Single positivity conditions for spinless fermions on a graph of seven sites and seven bonds

The c are fermion operators, and n = c†c. There are N particles. Enclose the lowest eigenvalue E₀ of
  H = 4n₁n₂ + 4n₂n₃ + 4n₂n₄ + 4n₂n₅ + 4n₃n₄ + 4n₅n₆ + 4n₅n₇ − (c†₁c₂ + c†₂c₃ + c†₂c₄ + c†₂c₅ + c†₃c₄ + c†₅c₆ + c†₅c₇ + h.c.); N = 4

Bounds are rounded outwards (lower ones down, upper ones up). Percentages come from the rounded numbers as printed.

H is unchanged by complex conjugation and the site permutations (3 4) and (6 7). Average the ground state over the group that these generate, and write ≃ between operators that then have equal means. Then H ≃ −2c†₁c₂ − 4c†₂c₃ − 2c†₂c₅ − 2c†₃c₄ − 4c†₅c₆ + 4n₁n₂ + 8n₂n₃ + 4n₂n₅ + 4n₃n₄ + 8n₅n₆. The aim is to write this as a constant plus positive multiples of operators P with ⟨P⟩ ≥ 0. Below, |A|² is A†A. The standard conditions D, Q and G are A†A for A made of cc, c†c† and c†c, while T1 and T2 are A†A + AA† for ccc and c†cc.

With inequalities on single sites and bonds, the operators are
  P₁ = Σn − 4 ≃ −4 + n₁ + n₂ + 2n₃ + n₅ + 2n₆ (mean 0)
  P₂ = (1 − n₁)(1 − n₂) = 1 − n₁ − n₂ + n₁n₂ (Q)
  P₃ = |n₁(1 − n₂) − c†₁c₂|² = n₁ + n₂ − 2n₁n₂ − (c†₁c₂ + h.c.) ≃ n₁ + n₂ − 2c†₁c₂ − 2n₁n₂
  P₄ = n₂n₃ (D)
  P₅ = (1 − n₂)(1 − n₃) = 1 − n₂ − n₃ + n₂n₃ (Q)
  P₆ = |n₂(1 − n₃) − c†₂c₃|² = n₂ + n₃ − 2n₂n₃ − (c†₂c₃ + h.c.) ≃ n₂ + n₃ − 2c†₂c₃ − 2n₂n₃
  P₇ = n₂n₅ (D)
  P₈ = |n₂(1 − n₅) − 2c†₂c₅|² = n₂ + 4n₅ − 5n₂n₅ − (2c†₂c₅ + h.c.) ≃ n₂ + 4n₅ − 4c†₂c₅ − 5n₂n₅
  P₉ = n₃n₄ (D)
  P₁₀ = (1 − n₃)(1 − n₄) = 1 − n₃ − n₄ + n₃n₄ ≃ 1 − 2n₃ + n₃n₄ (Q)
  P₁₁ = |n₃(1 − n₄) − c†₃c₄|² = n₃ + n₄ − 2n₃n₄ − (c†₃c₄ + h.c.) ≃ 2n₃ − 2c†₃c₄ − 2n₃n₄
  P₁₂ = n₅n₆ (D)
  P₁₃ = (1 − n₅)(1 − n₆) = 1 − n₅ − n₆ + n₅n₆ (Q)
  P₁₄ = |2n₅(1 − n₆) − c†₅c₆|² = 4n₅ + n₆ − 5n₅n₆ − (2c†₅c₆ + h.c.) ≃ 4n₅ + n₆ − 4c†₅c₆ − 5n₅n₆
Then 4H ≃ 20P₁ + 24P₂ + 4P₃ + 38P₄ + 10P₅ + 8P₆ + 26P₇ + 2P₈ + P₉ + 23P₁₀ + 4P₁₁ + 8P₁₂ + 44P₁₃ + 4P₁₄ − 21, so E₀ ≥ −21/4 = −5.25.

Allowing triangles too, the new operators are
  P₁₅ = n₁n₂ (D)
  P₁₆ = |n₁(1 − n₂) − 2c†₁c₂|² = n₁ + 4n₂ − 5n₁n₂ − (2c†₁c₂ + h.c.) ≃ n₁ + 4n₂ − 4c†₁c₂ − 5n₁n₂
  P₁₇ = |n₁(1 − n₂) − 3c†₁c₂|² = n₁ + 9n₂ − 10n₁n₂ − (3c†₁c₂ + h.c.) ≃ n₁ + 9n₂ − 6c†₁c₂ − 10n₁n₂
  P₁₈ = |n₂(1 − n₅) − c†₂c₅|² = n₂ + n₅ − 2n₂n₅ − (c†₂c₅ + h.c.) ≃ n₂ + n₅ − 2c†₂c₅ − 2n₂n₅
  P₁₉ = |3n₅(1 − n₆) − c†₅c₆|² = 9n₅ + n₆ − 10n₅n₆ − (3c†₅c₆ + h.c.) ≃ 9n₅ + n₆ − 6c†₅c₆ − 10n₅n₆
  P₂₀ = |c†₂ + 2c†₃ + 2c†₄|² = 9 − n₂ − 4n₃ − 4n₄ − (2c†₂c₃ + 2c†₂c₄ + 4c†₃c₄ + h.c.) ≃ 9 − n₂ − 8n₃ − 8c†₂c₃ − 8c†₃c₄
  P₂₁ = |2c₂ − c₃ − c₄|² = 4n₂ + n₃ + n₄ − (2c†₂c₃ + 2c†₂c₄ − c†₃c₄ + h.c.) ≃ 4n₂ + 2n₃ − 8c†₂c₃ + 2c†₃c₄
  P₂₂ = n₂n₃n₄ + (1 − n₂)(1 − n₃)(1 − n₄) = 1 − n₂ − n₃ − n₄ + n₂n₃ + n₂n₄ + n₃n₄ ≃ 1 − n₂ − 2n₃ + 2n₂n₃ + n₃n₄ (T1)
Then 70H ≃ 350P₁ + 375P₂ + 420P₇ + 200P₁₂ + 760P₁₃ + 40P₁₄ + 130P₁₅ + 5P₁₆ + 20P₁₇ + 70P₁₈ + 20P₁₉ + 21P₂₀ + 14P₂₁ + 280P₂₂ − 204, so E₀ ≥ −102/35 ≥ −2.9143.

For an upper bound, take the product (unnormalized; a ket lists its sites' occupations, and its own creation operators stand in the order of those sites):
  2|1100⟩ + 5|1010⟩ + 5|1001⟩ + |0110⟩ + |0101⟩ on sites 1, 2, 3 and 4, with ⟨c†₁c₂⟩ = ⟨c†₂c₃⟩ = ⟨c†₂c₄⟩ = 5/28, ⟨c†₃c₄⟩ = 13/28, ⟨n₁n₂⟩ = 1/14, ⟨n₂n₃⟩ = ⟨n₂n₄⟩ = 1/56, ⟨n₂⟩ = 3/28, ⟨n₃n₄⟩ = 0
  |110⟩ − |101⟩ − 5|011⟩ on sites 5, 6 and 7, with ⟨c†₅c₆⟩ = ⟨c†₅c₇⟩ = 5/27, ⟨n₅⟩ = 2/27, ⟨n₅n₆⟩ = ⟨n₅n₇⟩ = 1/27
The blocks are created one after another. Between two of them, hopping has mean 0, and densities are independent. This gives −6·(5/28) − 2·(13/28) − 4·(5/27) = −74/27 from the hopping and 4·(1/14) + 8·(1/56) + 4·(3/28)·(2/27) + 8·(1/27) = 143/189 from the interaction. So ⟨H⟩ = −125/63 ≤ −1.9841.

Hence −2.9143 ≤ E₀ ≤ −1.9841, a gap of 34% of the energy that the trial state gains by hopping (2.741). Numerically (uncertified) E₀ ≈ −2.0192, so the lower bound has 96% of the slack.